Random isotopes in a harmonic triangular lattice: the zero-point energy

Atoms of mass 1 on the infinite triangular lattice have one displacement x each. A site has 6 neighbours. A bond costs ½K(x_i − x_j)², with K = 1, and each site has a tether ½x². Independently, with probability 1/2, each atom has its mass multiplied by 3.
Bound the quantum ground-state energy per atom, e, with ħ = 1.

Bounds and ranges, including those in percent, are rounded outwards (lower ends down, upper ends up). Gaps and other percentages come from the printed bounds.

Let ξ = 1 or 1/3 be the factor on an atom's inverse mass, so that ξ_k = ⟨ξᵏ⟩ = 2/3, 5/9, 14/27, 41/81, 122/243. With D the force-constant matrix in mass-weighted coordinates, e = ½ tr √D per atom. This is 1.295791 to 1.295792 if every ξ = 1, and 0.748125 to 0.748126 if every ξ = 1/3. It is jointly concave in the ξ's and, as a trace norm, jointly convex in their square roots. By Jensen's inequality, the uniform crystal with ξ = 2/3 gives e ≤ 1.0581, and that with ξ = 0.622 ≤ ⟨√ξ⟩² gives e ≥ 1.0219. The latter is also the energy of two pure domains, up to rounding.

At most μ₀ = 1 mode per atom can have ω > 0. The moments μ_k = tr Dᵏ per atom are sums over closed walks on the atoms. Staying has the weight 7/m, and stepping along a bond −K/m. Using one atom j times brings a factor ξ_j:
μ₁ = 7ξ₁ = 14/3
μ₂ = 49ξ₂ + 6ξ₁² = 269/9
μ₃ = 343ξ₃ + 126ξ₁ξ₂ − 12ξ₁³ = 5966/27
μ₄ = 2401ξ₄ + 1176ξ₁ξ₃ + 594ξ₂² − 276ξ₁²ξ₂ + 24ξ₁⁴ = 141083/81
μ₅ = 16807ξ₅ + 10290ξ₁ξ₄ + 10500ξ₂ξ₃ − 1890ξ₁²ξ₃ − 1950ξ₁ξ₂² + 600ξ₁³ξ₂ − 60ξ₁⁵ = 3447974/243

Now 2e sums ω over the modes, and μ_k sums ω²ᵏ. By Hölder's inequality, e ≤ ½√(μ₀μ₁) ≤ 1.0802 and e ≥ ½√(μ₁³/μ₂) ≥ 0.9219. Polynomials that are nonnegative for ω ≥ 0 and have no odd power beyond ω, summed over the modes, do better:
(ω − 1.5)²(ω − 3)²(ω² + 9ω + 24.75) = ω⁶ − 27ω⁴ + 379.6875ω² − 820.125ω + 501.1875 ≥ 0, so 1640.25e ≤ 501.1875μ₀ + 379.6875μ₁ − 27μ₂ + μ₃, or e ≤ 1.0286.
ω(ω − 2)²(ω − 3)²(31ω³ + 310ω² + 1111ω + 1500) = 31ω⁸ − 842ω⁶ + 8623ω⁴ − 50004ω² + 54000ω ≥ 0, so 108000e ≥ 50004μ₁ − 8623μ₂ + 842μ₃ − 31μ₄, or e ≥ 0.9970.

Such polynomials with n double roots need the moments up to μ_2n, and the best roots are Gauss nodes. The moments are exact, from an expansion in the fluctuations of ξ with the listed number of terms.
n | μ_2n/μ_(2n−1) | terms | e ≥ | e ≤ | gap/upper bound | seconds from n − 1 to n
2 | 7.88 | 374 | 1.0042 | 1.0276 | 2.3% | 0.004
3 | 8.31 | 2840 | 1.0172 | 1.0241 | 0.67% | 0.01
4 | 8.52 | 19132 | 1.02074 | 1.02311 | 0.23% | 0.05
5 | 8.66 | 121706 | 1.02216 | 1.02293 | 0.075% | 0.3
6 | 8.76 | 751862 | 1.02256 | 1.02288 | 0.031% | 3
In all, 1.02256 ≤ e ≤ 1.02288.

The random mixture lies 0.05% to 0.10% above two pure domains, so zero-point motion strictly favours demixing. At other probabilities, with n = 5 or the domains for the lower bound:
probability | μ₁ | μ₂ | e ≥ | e ≤ | excess over domains
0.1 | 98/15 | 11221/225 | 1.241109 | 1.241381 | 0.006% to 0.029%
0.25 | 35/6 | 761/18 | 1.15910 | 1.15961 | 0.01% to 0.07%
0.75 | 3.5 | 107/6 | 0.88504 (domains) | 0.88580 | at most 0.086%
0.9 | 2.8 | 10.76 | 0.80289 (domains) | 0.80328 | at most 0.049%